Ising trimerized chain, with J₁, J₂, J₃, J₄ and h

Each cell of an infinite trimerized chain has spins a, b and c, each ±1. A prime marks a spin of the previous cell. The energy is the sum over cells of w = J₁(ab + bc) + J₂ac′ + J₃ac + J₄(aa′ + bb′ + cc′) − h(a + b + c). Bound the least energy per cell, E₀, over all sequences, for (J₁, J₂, J₃, J₄, h) = (−2, −1, 1, 2, 3), (1, 3, 1, 2, 8) and (1, 1, 2, 1, 1).

A sequence is a walk v → v′ on 8 states, the last cell, and w(x) is the cost of appending x. For any function u, u(v′) − u(v) telescopes, so E₀ ≥ min [w + u(v′) − u(v)] over all steps. Any cycle's mean cost is an upper bound, and the best u reaches the minimum mean cycle.

For (−2, −1, 1, 2, 3), no step is cheaper than appending +++ to −−−, so E₀ ≥ −4 + 1 + 1 − 6 − 9 = −17. Let fₖ(v) = min [w + fₖ₋₁(v′)], with f₀ = 0, be the least cost of k steps from v.

v | w(+++) | w(++−) | w(+−+) | w(+−−) | w(−++) | w(−+−) | w(−−+) | w(−−−) | f₁ | f₂ | f₃ | f₄
+++ | −7 | −3 | 3 | −1 | −1 | 7 | 1 | 1 | −7 | −16 | −23 | −32
++− | −9 | 3 | 1 | 5 | −7 | 9 | −5 | 3 | −9 | −20 | −27 | −36
+−+ | −11 | −7 | 7 | 3 | −5 | 3 | 5 | 5 | −11 | −18 | −27 | −34
+−− | −13 | −1 | 5 | 9 | −11 | 5 | −1 | 7 | −13 | −22 | −29 | −38
−++ | −11 | −7 | −1 | −5 | 3 | 11 | 5 | 5 | −11 | −18 | −27 | −34
−+− | −13 | −1 | −3 | 1 | −3 | 13 | −1 | 7 | −13 | −20 | −29 | −36
−−+ | −15 | −11 | 3 | −1 | −1 | 7 | 9 | 9 | −15 | −22 | −31 | −38
−−− | −17 | −5 | 1 | 5 | −7 | 9 | 3 | 11 | −17 | −24 | −33 | −40

Cutting the walk into free pieces of k steps gives E₀ ≥ min fₖ/k = −17, −12, −11, −10. Karp's algorithm finds the cycle (+++ −−−), which gives E₀ ≤ −8, leaving gaps of 43%, 19%, 14%, 9.5%. Gaps are relative to the full range of the energy per cell, from the minimum to the maximum mean cycle, 21. Take u = min [fₖ + 8k] over k = 0 to 4. Then no excess Δ = w + u(v′) − u(v) + 8 is negative:

v | u | Δ(+++) | Δ(++−) | Δ(+−+) | Δ(+−−) | Δ(−++) | Δ(−+−) | Δ(−−+) | Δ(−−−)
+++ | 0 | 1 | 1 | 8 | 1 | 4 | 10 | 2 | 0
++− | −4 | 3 | 11 | 10 | 11 | 2 | 16 | 0 | 6
+−+ | −3 | 0 | 0 | 15 | 8 | 3 | 9 | 9 | 7
+−− | −6 | 1 | 9 | 16 | 17 | 0 | 14 | 6 | 12
−++ | −3 | 0 | 0 | 7 | 0 | 11 | 17 | 9 | 7
−+− | −5 | 0 | 8 | 7 | 8 | 7 | 21 | 5 | 11
−−+ | −7 | 0 | 0 | 15 | 8 | 11 | 17 | 17 | 15
−−− | −9 | 0 | 8 | 15 | 16 | 7 | 21 | 13 | 19

Δ vanishes along −−− → +++ → −−−, which repeats (+++ −−−), so E₀ = 2J₁ − J₂ + J₃ − 3J₄ = −8. The only other such cycles, (++− −−+) and (+−− −++), share no state with it or each other, so there is no residual entropy. Now vary h ≥ 0 alone. As E₀ is concave, certificates at the crossings and limits (not shown) prove the whole table.

a ground state | E₀ | range
(+++ −−−) | −8 | 0 ≤ h ≤ 10/3
(+++) | 2 − 3h | h ≥ 10/3

For (1, 3, 1, 2, 8), no step is cheaper than appending +++ to −−−, so E₀ ≥ 2 − 3 + 1 − 6 − 24 = −30.

v | w(+++) | w(++−) | w(+−+) | w(+−−) | w(−++) | w(−+−) | w(−−+) | w(−−−) | f₁ | f₂ | f₃ | f₄
+++ | −12 | −4 | −4 | 8 | −10 | 2 | 2 | 18 | −12 | −26 | −40 | −52
++− | −22 | −6 | −14 | 6 | −8 | 12 | 4 | 28 | −22 | −34 | −48 | −62
+−+ | −16 | −8 | 0 | 12 | −14 | −2 | 6 | 22 | −16 | −30 | −44 | −56
+−− | −26 | −10 | −10 | 10 | −12 | 8 | 8 | 32 | −26 | −38 | −52 | −66
−++ | −16 | −8 | −8 | 4 | −6 | 6 | 6 | 22 | −16 | −30 | −42 | −56
−+− | −26 | −10 | −18 | 2 | −4 | 16 | 8 | 32 | −26 | −38 | −52 | −66
−−+ | −20 | −12 | −4 | 8 | −10 | 2 | 10 | 26 | −20 | −34 | −46 | −60
−−− | −30 | −14 | −14 | 6 | −8 | 12 | 12 | 36 | −30 | −42 | −56 | −70

So E₀ ≥ min fₖ/k = −30, −21, −56/3, −35/2. Karp's algorithm finds the cycle (+++ −++ ++−), which gives E₀ ≤ −40/3, leaving gaps of 34%, 16%, 11%, 8.4%. Gaps are relative to the full range, 148/3. Take u = min [fₖ + (40/3)k] over k = 0 to 4. Then no excess Δ = w + u(v′) − u(v) + 40/3 is negative:

v | u | Δ(+++) | Δ(++−) | Δ(+−+) | Δ(+−−) | Δ(−++) | Δ(−+−) | Δ(−−+) | Δ(−−−)
+++ | 0 | 4/3 | 2/3 | 16/3 | 26/3 | 0 | 8/3 | 8 | 44/3
++− | −26/3 | 0 | 22/3 | 4 | 46/3 | 32/3 | 64/3 | 56/3 | 100/3
+−+ | −4 | 4/3 | 2/3 | 40/3 | 50/3 | 0 | 8/3 | 16 | 68/3
+−− | −38/3 | 0 | 22/3 | 12 | 70/3 | 32/3 | 64/3 | 80/3 | 124/3
−++ | −10/3 | 2/3 | 0 | 14/3 | 8 | 22/3 | 10 | 46/3 | 22
−+− | −38/3 | 0 | 22/3 | 4 | 46/3 | 56/3 | 88/3 | 80/3 | 124/3
−−+ | −22/3 | 2/3 | 0 | 38/3 | 16 | 22/3 | 10 | 70/3 | 30
−−− | −50/3 | 0 | 22/3 | 12 | 70/3 | 56/3 | 88/3 | 104/3 | 148/3

Δ vanishes along ++− → +++ → −++ → ++−, which repeats (+++ −++ ++−), so E₀ = (2J₁ − J₂ − J₃ + J₄ − 5h)/3 = −40/3. No other cycle ties. A cheapest fault, …(+++ −++ ++−) +++ ++− (+++ −++ ++−)…, pays 2/3 on +++ → ++−. Now vary h ≥ 0 alone.

a ground state | E₀ | range
(+−+ −+−) | −10 | 0 ≤ h ≤ 6
(+++ −++ ++−) | −5h/3 | 6 ≤ h ≤ 9
(+++) | 12 − 3h | h ≥ 9

For (1, 1, 2, 1, 1), no step is cheaper than appending −++ to +−+, so E₀ ≥ −1 − 2 − 1 − 1 = −5.

v | w(+++) | w(++−) | w(+−+) | w(+−−) | w(−++) | w(−+−) | w(−−+) | w(−−−) | f₁ | f₂ | f₃ | f₄
+++ | 5 | −1 | 1 | −1 | −3 | −1 | −3 | 3 | −3 | −8 | −11 | −16
++− | 1 | −1 | −3 | −1 | −3 | 3 | −3 | 7 | −3 | −8 | −11 | −16
+−+ | 3 | −3 | 3 | 1 | −5 | −3 | −1 | 5 | −5 | −8 | −13 | −16
+−− | −1 | −3 | −1 | 1 | −5 | 1 | −1 | 9 | −5 | −8 | −13 | −16
−++ | 3 | −3 | −1 | −3 | −1 | 1 | −1 | 5 | −3 | −8 | −11 | −16
−+− | −1 | −3 | −5 | −3 | −1 | 5 | −1 | 9 | −5 | −10 | −13 | −18
−−+ | 1 | −5 | 1 | −1 | −3 | −1 | 1 | 7 | −5 | −8 | −13 | −16
−−− | −3 | −5 | −3 | −1 | −3 | 3 | 1 | 11 | −5 | −8 | −13 | −16

So E₀ ≥ min fₖ/k = −5, −5, −13/3, −9/2. Karp's algorithm finds the cycle (++− −−+), which gives E₀ ≤ −4, leaving gaps of 6.7%, 6.7%, 2.2%, 3.3%. Gaps are relative to the full range, 15. Take u = min [fₖ + 4k] over k = 0 to 4. Then no excess Δ = w + u(v′) − u(v) + 4 is negative:

v | u | Δ(+++) | Δ(++−) | Δ(+−+) | Δ(+−−) | Δ(−++) | Δ(−+−) | Δ(−−+) | Δ(−−−)
+++ | 0 | 9 | 3 | 4 | 2 | 1 | 1 | 0 | 6
++− | 0 | 5 | 3 | 0 | 2 | 1 | 5 | 0 | 10
+−+ | −1 | 8 | 2 | 7 | 5 | 0 | 0 | 3 | 9
+−− | −1 | 4 | 2 | 3 | 5 | 0 | 4 | 3 | 13
−++ | 0 | 7 | 1 | 2 | 0 | 3 | 3 | 2 | 8
−+− | −2 | 5 | 3 | 0 | 2 | 5 | 9 | 4 | 14
−−+ | −1 | 6 | 0 | 5 | 3 | 2 | 2 | 5 | 11
−−− | −1 | 2 | 0 | 1 | 3 | 2 | 6 | 5 | 15

Δ vanishes along −−+ → ++− → −−+, which repeats (++− −−+), so E₀ = J₂ − J₃ − 3J₄ = −4. The only other such cycles, (+−+ −+−) and (+−− −++), share no state with it or each other, so there is no residual entropy. Now vary h ≥ 0 alone.

a ground state | E₀ | range
(++− −−+) | −4 | 0 ≤ h ≤ 4/3
(++− +−+ −++) | (−8 − 3h)/3 | 4/3 ≤ h ≤ 4
(+++ −++ ++−) | −5h/3 | 4 ≤ h ≤ 6
(+++) | 8 − 3h | h ≥ 6